Bounds on the strength of the ¹A₁ → ¹B₂ line of diformamide

Diformamide, C₂H₃NO₂, is the planar all-trans zigzag O–CH–NH–CH–O, numbered 1 to 5 in that order. Its chain bonds lie in the yz plane at ±30° to +y, with the even atoms towards +z, and all its angles are 120°. Its bonds, and their symmetric copies, are O1–C2 = 1.21, C2–N3 = 1.39, C–H = 1.09 and N–H = 1.01 Å. Ĥ is the Coulomb Hamiltonian of 6 π electrons (32 more are frozen) in 5 orbitals: π₁² π₂² π₃² of Hartree–Fock (RHF) in cc-pVDZ, and the 2 virtual π combinations closest to the STO-3G space. Its rounded integrals define a finite-basis problem, not the continuum one. Energies are in mEh, with totals counted from E(RHF) = −281.688 Eh. The Fock levels are π₁ −627 (37% on N3), π₂ −545 (32% each on O1 and O5), π₃ −429 (47% on N3), π₄ 202 (32% each on C2 and C4) and π₅ 291 (30% each on C2 and C4). Percentages are uncertified weights of orbitals on atoms and, below, of vectors in excitations i → a of the RHF determinant (only the largest are listed). The active orbitals are then relaxed to minimize the mean energy of the two states below (CASSCF), and keep their names.

ψ₀ is the lowest of 28 ¹A₁ states and ψ₁ the lowest of 22 ¹B₂ states (in C₂v), ω above it. Bound T = |⟨ψ₁|Σy|ψ₀⟩|, with the sum over electrons, in bohr, and this component's oscillator strength f = ⅔ωT² (ω in Eh), given sharp floors under the next level of each symmetry. The trial pairs φ₀, φ₁ start from the determinant with RHF's occupations and its best combination of single excitations (rank 0/1), and are improved by the Ritz method in their Krylov spaces. Bounds are rounded outwards. Widths are taken from the printed bounds; other table entries, intermediate steps and diagnostics use unrounded values.

As an exception, the bounds on f come from the printed ones on T and ω. The sines s₀ and s₁ and the margin e are rounded up, and the percentage after “at least” down.

ψ₁ is 86% π₃ → π₄. The second levels, rounded down and proved by untimed Cholesky factorizations, are β = 355 for ¹A₁ (34% π₂ → π₄) and 428 for ¹B₂ (67% π₁ → π₄). Filling the highest eigenvalues of y in these orbitals, 4.22, 2.21 and 0, with 6 electrons gives ‖Σy‖ ≤ 12.9.

A trial state with mean energy E and spread σ is within an angle tan θ ≤ σ/(β − E) of its target; call the resulting sines s₀ and s₁. Let t = |⟨φ₁|Σy|φ₀⟩|, and let Δ_j = √(‖Σy φ_j‖² − t²) be the size of whatever else the operator makes of φ_j. Splitting each ψ along and across its φ, Cauchy–Schwarz puts T within e = s₁Δ₀ + s₀Δ₁ + s₀s₁‖Σy‖ of t cos θ₀ cos θ₁.

At Krylov 4, tan θ₀ ≤ 14.43/(355 + 45.88) and tan θ₁ ≤ 12.55/(428 − 265.23), so s₀ = 0.0360 and s₁ = 0.0769. There t = 2.109, Δ₀ = 0.723 (58% π₂ → π₅ and 30% π₁ → π₄) and Δ₁ = 3.24 (38% π₃ → π₅ and 21% π₂ → π₄). So e = 0.0769×0.723 + 0.0360×3.24 + 0.0360×0.0769×12.9 ≈ 0.208, and T lies between 0.9964×2.109 − e and 2.109 + e, in [1.89, 2.32]. Temple's corrections σ²/(β − E) are 0.519 and 0.968, which put ω in [310.1, 311.7] about E₁ − E₀ = 311.11.
trial pair | dimensions | ms | t | Δ₀ | Δ₁ | s₀ | s₁ | T | ω | f
rank 0/1 | 1/3 | 0.4 | 2.202 | 0.860 | 3.89 | 0.513 | 0.959 | [0, 12] | [−509, 475] | ≤ 46
Krylov 2 | 2/2 | 0.4 | 2.109 | 0.733 | 3.38 | 0.165 | 0.511 | [0, 4.2] | [260, 327] | [0, 3.9]
Krylov 4 | 4/4 | 0.9 | 2.109 | 0.723 | 3.24 | 0.0360 | 0.0769 | [1.89, 2.32] | [310.1, 311.7] | [0.73, 1.12]
Krylov 6 | 6/6 | 1 | 2.105 | 0.743 | 3.25 | 0.00453 | 0.0364 | [2.060, 2.150] | [310.78, 311.02] | [0.879, 0.959]
Krylov 8 | 8/8 | 2 | 2.103 | 0.750 | 3.26 | 0.000844 | 0.00875 | [2.093, 2.113] | [310.944, 310.958] | [0.908, 0.926]

At Krylov 8, 70% of e comes from the upper state's angle alone; the upper state is 163 below its β, and the lower one 401. T's interval, of first order in the errors, is 0.95% of its middle wide, while ω's, of second order, is 0.0045%. This space has no diffuse or outer correlating orbitals, so the real line can lie far from the model's. The starting pair gives f = 1.13, at least 22% too high.

Varying C2–N3, with new orbitals, Krylov 8 gives:
C2–N3 | upper state | s₀ | s₁ | T | ω
1.20 Å | 86% π₃ → π₄ | 0.00152 | 0.00685 | [2.249, 2.266] | [320.793, 320.804]
1.39 Å | 86% π₃ → π₄ | 0.000844 | 0.00875 | [2.093, 2.113] | [310.944, 310.958]
1.50 Å | 86% π₃ → π₄ | 0.000655 | 0.00832 | [1.941, 1.963] | [300.211, 300.223]
1.70 Å | 89% π₃ → π₄ | 0.000455 | 0.00413 | [1.651, 1.665] | [278.112, 278.116]

So T falls at each step from 1.20 Å to 1.70 Å. The energy ω falls at each step from 1.20 Å to 1.70 Å.